Freezing one spin at a time: a lower bound for an acyclic C₁₄H₁₆ dication in the Hubbard model

The neutral parent is C₁₄H₁₆, with the SMILES C=CC(=C)C(=C)C=CC(=C)C(=C)C=C. Its 14 carbons, numbered in that order, have one π orbital each, and the 13 bonds are 1–2–3–4, 5–6, 7–8–9–10, 11–12, 13–14, 3–5, 5–7, 9–11 and 11–13. The Hamiltonian is H = −Σ tᵢⱼhᵢⱼ + U Σ nᵢ↑nᵢ↓, where hᵢⱼ = Σσ (c†ᵢσ cⱼσ + h.c.) hops along a bond. The hopping tᵢⱼ is 0.9 on 2–3, 3–5, 5–7, 8–9, 9–11 and 11–13, and 1.1 on the other bonds, with U = 2.

We bound E₀, the lowest energy of this finite lattice model with 12 π electrons, from below using only 14×14 matrices.

Bounds are rounded outwards (lower ones down, upper ones up), unless marked “about”. Gaps and percentages come from the printed numbers.

The Hückel levels are ±2.130, ±1.964, ±1.481, ±1.190, ±0.798, ±0.658 and ±0.503, so 12 free electrons close a shell below a gap of 0.155. Minimizing the one-body part and the interaction separately gives about −16.44. From above, the best determinant found, with Sᶻ = 1, gives −11.386 and a matrix-product state of bond dimension 200 gives E₀ ≤ −12.257, a correlation energy of 0.871.

Every multiplet has a state with six electrons of each spin. Write H = H↑ + H↓, where H↑ has the up spins' one-body terms and half of the interaction. The down electrons don't move in H↑ (a Falicov–Kimball model), so its minimum is found by freezing them on six atoms, raising those by 1, and filling the lowest six levels. H↓ has the same minimum. There are 3,003 patterns, in 1,519 symmetry classes, and all were bounded in interval arithmetic in 0.2 s. These are the lowest eight and the highest two. A bond is cut if just one of its ends holds a frozen electron.

frozen on | equivalent patterns | bonds cut | moving electrons there | energy ≥
{1, 6, 7, 8, 10, 14} | 1 | 6 | 1.28 | −6.4732
{1, 6, 7, 9, 10, 12} | 2 | 7 | 1.29 | −6.4672
{1, 6, 7, 8, 10, 12} | 2 | 6 | 1.34 | −6.4630
{1, 4, 6, 8, 10, 14} | 2 | 7 | 1.30 | −6.4527
{4, 6, 7, 8, 10, 12} | 1 | 6 | 1.40 | −6.4478
{1, 3, 6, 7, 8, 10} | 2 | 8 | 1.33 | −6.4469
{2, 4, 5, 6, 8, 10} | 2 | 8 | 1.33 | −6.4452
{1, 6, 7, 10, 12, 13} | 2 | 8 | 1.31 | −6.4449
{2, 3, 5, 9, 11, 13} | 1 | 8 | 1.93 | −5.8337
{1, 2, 7, 8, 13, 14} | 1 | 4 | 2.07 | −5.8071

With {1, 6, 7, 8, 10, 14} frozen, the filled levels are −1.924, −1.865, −1.039, −0.814, −0.440 and −0.391, and the next is 0.279. Before rounding, the filled levels add up to the table's first energy, so E₀ ≥ 2×(−6.4732) = −12.9464. That closes 84% of the distance from −16.44 to the upper bound and leaves 79% of the correlation energy.

Nothing yet makes the frozen and the moving electrons share one density, as the two spins do at Sᶻ = 0 in any multiplet. Adding Σ wᵢ(nᵢ↑ − nᵢ↓) to H↑ and subtracting it from H↓ leaves H unchanged, and keeps the halves mirror images. A moving electron now pays wᵢ and a frozen one −wᵢ. The table gives mean densities per spin and atom for the pattern above, each rounded on its own, and tuned values of w, with w₁ = 0.

equivalent atoms | frozen | moving | trial state | w
1, 14 | 1 | 0.27 | 0.46 | 0
2, 13 | 0 | 0.67 | 0.47 | 0.03
3, 11 | 0 | 0.48 | 0.44 | 0.03
4, 12 | 0 | 0.60 | 0.41 | −0.03
5, 9 | 0 | 0.60 | 0.43 | 0.03
6, 10 | 1 | 0.17 | 0.37 | −0.06
7, 8 | 1 | 0.20 | 0.42 | 0.01

lowest patterns now | bonds cut | filled levels' sum ≥ | Σw over the pattern | energy ≥
{1, 3, 4, 6, 7, 9} | 9 | −6.3656 | −0.02 | −6.3456
{1, 3, 4, 6, 7, 13} | 8 | −6.3625 | −0.02 | −6.3425
{1, 3, 4, 6, 9, 13} | 9 | −6.3418 | 0 | −6.3418
{1, 2, 4, 5, 9, 13} | 10 | −6.2518 | 0.09 | −6.3418
{1, 2, 4, 5, 8, 13} | 9 | −6.2696 | 0.07 | −6.3396
{2, 4, 5, 6, 8, 13} | 9 | −6.3296 | 0.01 | −6.3396

So E₀ ≥ 2×(−6.3456) = −12.6912, and the gap shrinks by 37%, to 50% of the correlation energy. For other U and electron numbers N the same steps give:

U | N | a lowest pattern at w = 0 | bonds cut | E₀ ≥ | with tuned w | E₀ ≤ (determinant)
−4 | 12 | {2, 4, 5, 9, 12, 13} | 12 | −32.355 | −32.268 | −29.734
0.5 | 12 | {4, 6, 7, 8, 10, 12} | 6 | −15.411 | −15.264 | −15.128
4 | 12 | {1, 6, 7, 8, 10, 14} | 6 | −11.019 | −10.584 | −7.824
8 | 12 | {1, 6, 7, 8, 10, 14} | 6 | −9.244 | −8.544 | −5.293
16 | 12 | {1, 6, 7, 8, 10, 14} | 6 | −8.064 | −7.425 | −4.347
2 | 10 | {1, 4, 6, 10, 12} | 5 | −13.355 | −12.781 | −11.601
2 | 14 | {1, 3, 6, 7, 9, 12, 13} | 13 | −12.094 | −12.094 | −10.477